Weighted cluster bounds for the Kondo–Hubbard model on the Union Jack lattice at n = 2/3

Spin-½ electrons move on an infinite two-dimensional lattice with sites A and B in each cell. Each site i also has a localized spin ½, labelled i′. Each cell's bonds, with the far end's cell offset in brackets, are of two types:
  α (half-diagonals): A–B, B–A(1,0), B–A(0,1), B–A(1,1), with t = 1
  β (sides): A–A(1,0), A–A(0,1), with t = 0.5
Coordination numbers are 8 for A, and 4 for B.

  H = −Σ_bonds t T_ij + Σ_sites [U d_i + J_K S_i·S_i′],

with T_ij = Σ_σ (c†_iσ c_jσ + h.c.), n_i = n_i↑ + n_i↓, d_i = n_i↑ n_i↓ and S_i the spin at i. Here U = 2 and J_K = 6. There are n = 2/3 electrons per site, or 4/3 per cell, and e is the ground-state energy per site. How well do clusters of 2 to 5 sites, and stars, bound e from below?

Bounds are rounded outwards (lower ones down, upper ones up), and levels are rounded down unless marked “about”. Unless stated otherwise, gaps and percentages come from the printed numbers.

Single bonds. Sharing each site's terms equally among its bonds writes H − μ Σ n_i, with μ = −3.5, as a sum of two-site operators h.
  α, 4 per cell (1 = A, 2 = B): h = −T_12 + 0.75 S_1·S_1′ + 0.25 d_1 + 1.5 S_2·S_2′ + 0.5 d_2 + 0.4375 n_1 + 0.875 n_2. With N = 0 to 4 electrons the lowest levels are 0, −1.0219, −1.0190, 0.4188 and 3.375.
  β, 2 per cell (1 = A, 2 = A): h = −0.5 T_12 + 0.75(S_1·S_1′ + S_2·S_2′) + 0.25(d_1 + d_2) + 0.4375(n_1 + n_2). The levels are 0, 0.25 − 0.125√37 ≥ −0.5104, −0.4666, 1.375 − 0.125√37 ≥ 0.6146 and 2.25.
A cell has ⟨Σ n_i⟩ = 4/3, so e ≥ [4 × (−1.0219) + 2 × (−0.5104) − 3.5 × 4/3]/2 ≥ −4.8876.

Stars. Give each site its own terms, with μ = −3.8, and half of each of its bonds. Its neighbours then enter through a single orbital 2, with hopping ½√(Σt²).
  A: Σt² = 4 × 1² + 4 × 0.5², so h = −√1.25 T_12 + 6 S_1·S_1′ + 2 d_1 + 3.8 n_1, with lowest levels 0, −0.35 − 0.15√61 ≥ −1.5216, −1.3683, 4.45 − 1.15√21 ≥ −0.8200 and 9.6 for N = 0 to 4.
  B: Σt² = 4 × 1², so h = −T_12 + 6 S_1·S_1′ + 2 d_1 + 3.8 n_1, with lowest levels 0, −0.35 − 0.05√449 ≥ −1.4095, −1.2570, −0.7962 and 9.6 for N = 0 to 4.
So e ≥ [−1.5216 − 1.4095 − 3.8 × 4/3]/2 ≥ −3.9989.

Upper bounds come from trial states. Uncorrelated sites, filled at random so as to minimize just the on-site terms, have energy −3. A Fermi sea among frozen local spins in a tripled cell (hardly any net spin, densities that differ by up to 0.15 on equivalent sites) gives e ≤ −1.9773. Separate strips holding 2/3 of the bonds, in matrix-product states of bond dimension 120, give e ≤ −3.4649. A gap is the distance from a lower bound to −3.4649, relative to the energy −3 + 3.4649 = 0.4649 gained over the uncorrelated sites.

Anderson's clusters. Averaging a ground state over the lattice's symmetries keeps its energy and gives equivalent terms equal means. So if a cluster operator h has the same total coefficient, for each type of term, as one cell of H − μ Σ n_i, then 2e − (4/3)μ = ⟨h⟩, which is at least the lowest level λ of h over all sectors of particle number and Sᶻ. Each bound has its own best μ, and a cluster's means refer to a mixture of the lowest states of h with the right density. The table gives the lower bound on e when each total is shared equally, and when the shares are optimized. Sites are named by position, so B10 is site B of cell (1,0).
row | sites | shape | bonds | largest sector | equal weights | optimized | gap | seconds
(a) | A00 B00 A01 | triangle | 2α 1β | 56 | −4.2153 | −4.2153 | 161% | <0.1
(b) | B00 A01 B01 A11 | two triangles | 4α 1β | 346 | −3.9846 | −3.9846 | 112% | 0.1
(c) | A00 B00 A01 A10 | two triangles | 3α 2β | 346 | −3.9950 | −3.9788 | 111% | 0.3
(d) | A00 B00 A01 A10 A11 | four triangles | 4α 4β | 2252 | −3.8444 | −3.8444 | 82% | 0.6

Number the sites as listed, from 1. Row (c) has bonds α 12 23 24, β 13 14. In its certificate, at μ = −3.76, h is the sum over rows of the coefficient times the average of the operators.
operators | equal share | mean at equal shares (uncertified) | optimized coefficient, rounded
T_ij on α bonds, total −4:
  T_12 | 1/3 | 0.53 | −1.54
  T_23, T_24 | 2/3 | 0.66 | −2.46
S_i·S_i′ on A, total 6:
  S_1·S_1′ | 1/3 | −0.53 | 2.74
  S_3·S_3′, S_4·S_4′ | 2/3 | −0.39 | 3.26
d_i on A, total 2:
  d_1 | 1/3 | 0.04 | 0.73
  d_3, d_4 | 2/3 | 0.02 | 1.27
n_i on A, total 3.76:
  n_1 | 1/3 | 0.84 | 1.84
  n_3, n_4 | 2/3 | 0.62 | 1.92
The terms that leave no choice add −(T_13 + T_14)/2 + 6 S_2·S_2′ + 2 d_2 + 3.76 n_2.
With 0, 1, 2, … electrons the lowest levels are about 0.00, −2.63, −2.946, −2.944, −2.52, 0.32, 3.37, 8.20, 19.04. The proved minimum gives e ≥ [−2.9464 − 3.76 × 4/3]/2 ≥ −3.9799. A separate certificate, not shown, has less rounded coefficients, and its own minimum over all particle numbers gives −3.9788. Equal weights let ⟨n_1⟩ exceed ⟨n_3⟩ by 0.22, and the optimum brings both to about 0.76.

Reweighting (c) gains 0.0162, or 3.1% of its gap at equal weights. By the unrounded bounds of separate runs, reweighting only n_i gives 62% of that gain, only S_i·S_i′ gives 47%, only T_ij gives 43% and only d_i gives 34%. Reweighting all but n_i gives 84%, all but S_i·S_i′ gives 84%, all but T_ij gives 79% and all but d_i gives over 99%.

The gap 0.5139 of (c) splits among the terms of H by the difference of their uncertified means:
term | coefficient per site | mean in the bound | in the best trial state | part of the gap
T_ij on α bonds | −2 | 0.6394 | 0.2947 | 0.689
T_ij on β bonds | −0.5 | 0.3544 | 0.0257 | 0.164
S_i·S_i′ on A | 3 | −0.4985 | −0.4880 | 0.032
d_i on A | 1 | 0.0269 | 0.0065 | −0.020
S_i·S_i′ on B | 3 | −0.3560 | −0.4698 | −0.341
d_i on B | 1 | 0.0139 | 0.0041 | −0.010

Result: −3.8444 ≤ e ≤ −3.4649, a gap of 82%. The lower bound comes from row (d), by a separate certificate that is not shown.